2 + 4 unequal charges on the sphere S² with the inverse-cube repulsion 1/r³

6 classical particles lie on the unit sphere in ℝ³: 2 of kind A with charge q = 1 and 4 of kind B with charge q = 3. A pair at chord distance r has the energy qq′ times 1/r³. Enclose the lowest total energy E₀.

Bounds are rounded outwards (lower ones down, upper ones up). Unless stated otherwise, gaps come from the printed bounds, and shares of the gap are rounded so that they add up.

With t = x·y = 1 − r²/2, two unit charges have f(t) = 1/(2 − 2t)^(3/2). The zonal polynomials of S² are P₁ = t, P₂ = (3t² − 1)/2, P₃ = (5t³ − 3t)/2, P₄ = (35t⁴ − 30t² + 3)/8, … By the addition theorem, Σ_ij z_i z_j P_k(t_ij) ≥ 0 for any weights z.

First take z = q. Then any h = Σ c_k P_k ≤ f with c₁, c₂, … ≥ 0 gives E₀ ≥ [196c₀ − 38h(1)]/2, as Σq = 14 and Σq² = 38. That is the Delsarte–Yudin problem for M = 98/19 ≈ 5.158 equal particles. If their low multipoles vanished, a particle's partners would have Σ t^j = M⟨t^j⟩ − 1, with the uniform average ⟨t^j⟩, that is −1, 0.7193, −1, … The best h of degree m touches f at the nodes t of their Gauss or Radau rule, with weights w, and proves 19 Σ w f. The table uses the unrounded t and w.
m | t (w) | f(t) | lower bound
1 | −0.241 (4.16) | 0.2559 | 20.21
2 | −1 (0.69), −0.089 (3.47) | 0.1250, 0.3112 | 22.134

A single h touches f at the same t for all pairs, whatever their charges. Instead give pairs of the kinds a and b their own h_ab = c_ab + Σ G_k[a, b] P_k ≤ f. If the matrices G_k are positive semidefinite, each multipole term T_k = ½ Σ_ij q_i q_j G_k[a_i, a_j] P_k(t_ij) is nonnegative, and E is a constant plus Σ_pairs qq′(f − h_ab) + Σ T_k. A certificate of degree 2, checked in interval arithmetic, is
h_AA = 0.5169 + 0.925 P₁ + 0.533 P₂
h_AB = 0.481 + 0.624 P₁ + 0.267 P₂
h_BB = 0.4119 + 0.421 P₁ + 0.134 P₂
The G_k pass an exact positivity test, with determinants 4.9×10⁻⁵, 0.00013. The constant is qq′c_ab for each pair, less ½q² Σ_k G_k[a, a] for each particle:
E₀ ≥ 1 × 0.5169 + 24 × 0.481 + 54 × 0.4119 − 1 × 1.458 − 18 × 0.555 = 22.8555.

Semidefinite programs give the best certificates. The middle columns are the dual optimum's nearest shell with at least 0.05 partners, as t (partners), and are uncertified.
degree | A around A | A around B | B around B | lower bound | seconds
1 | 0.027 (1) | −0.122 (2) | −0.295 (3) | 20.46 | 0.08
2 | −1 (1) | 0.112 (1.8) | −0.186 (2.46) | 22.871 | 0.1
3 | 0.369 (0.65) | 0.115 (1.57) | −0.182 (2.6) | 22.931 | 0.1
6 | 0.353 (0.62) | 0.115 (1.58) | −0.176 (2.56) | 22.946 | 0.3
12 | 0.353 (0.62) | 0.115 (1.58) | −0.176 (2.56) | 22.946 | 0.6

The best of 800 numerical descents (point group C2v) has its nearest pairs in these ranges (up to four in a row).
pairs | t (partners) | energy of all such pairs
A around A | 0.19 (1) | 0.481
A around B | 0.17 (1), 0.01 (0.5), −0.98 (0.5) | 8.539
B around B | −0.14 (2), −0.21 (0.5), −0.9 (0.5) | 14.072
So 22.946 ≤ E₀ ≤ 23.092. Relative to the upper bound, the gap is 4.1% with a single h of degree 2, and with matrices 11% at degree 1, 0.96% at 2, 0.70% at 3, 0.63% at 6 and 0.63% at 12.

From unrounded values, the last gap comes from f − h on AB pairs (35%), T₅ (24%), f − h on AA pairs (14%), T₂ (10%) and other terms, each no larger (17% in all). In the degree-12 certificate, the top eigenvectors of G₁, G₂, …, times the charges, weight a B 1.98, 1.4, 0.54, −0.47 times as much as an A, against the charge ratio 3.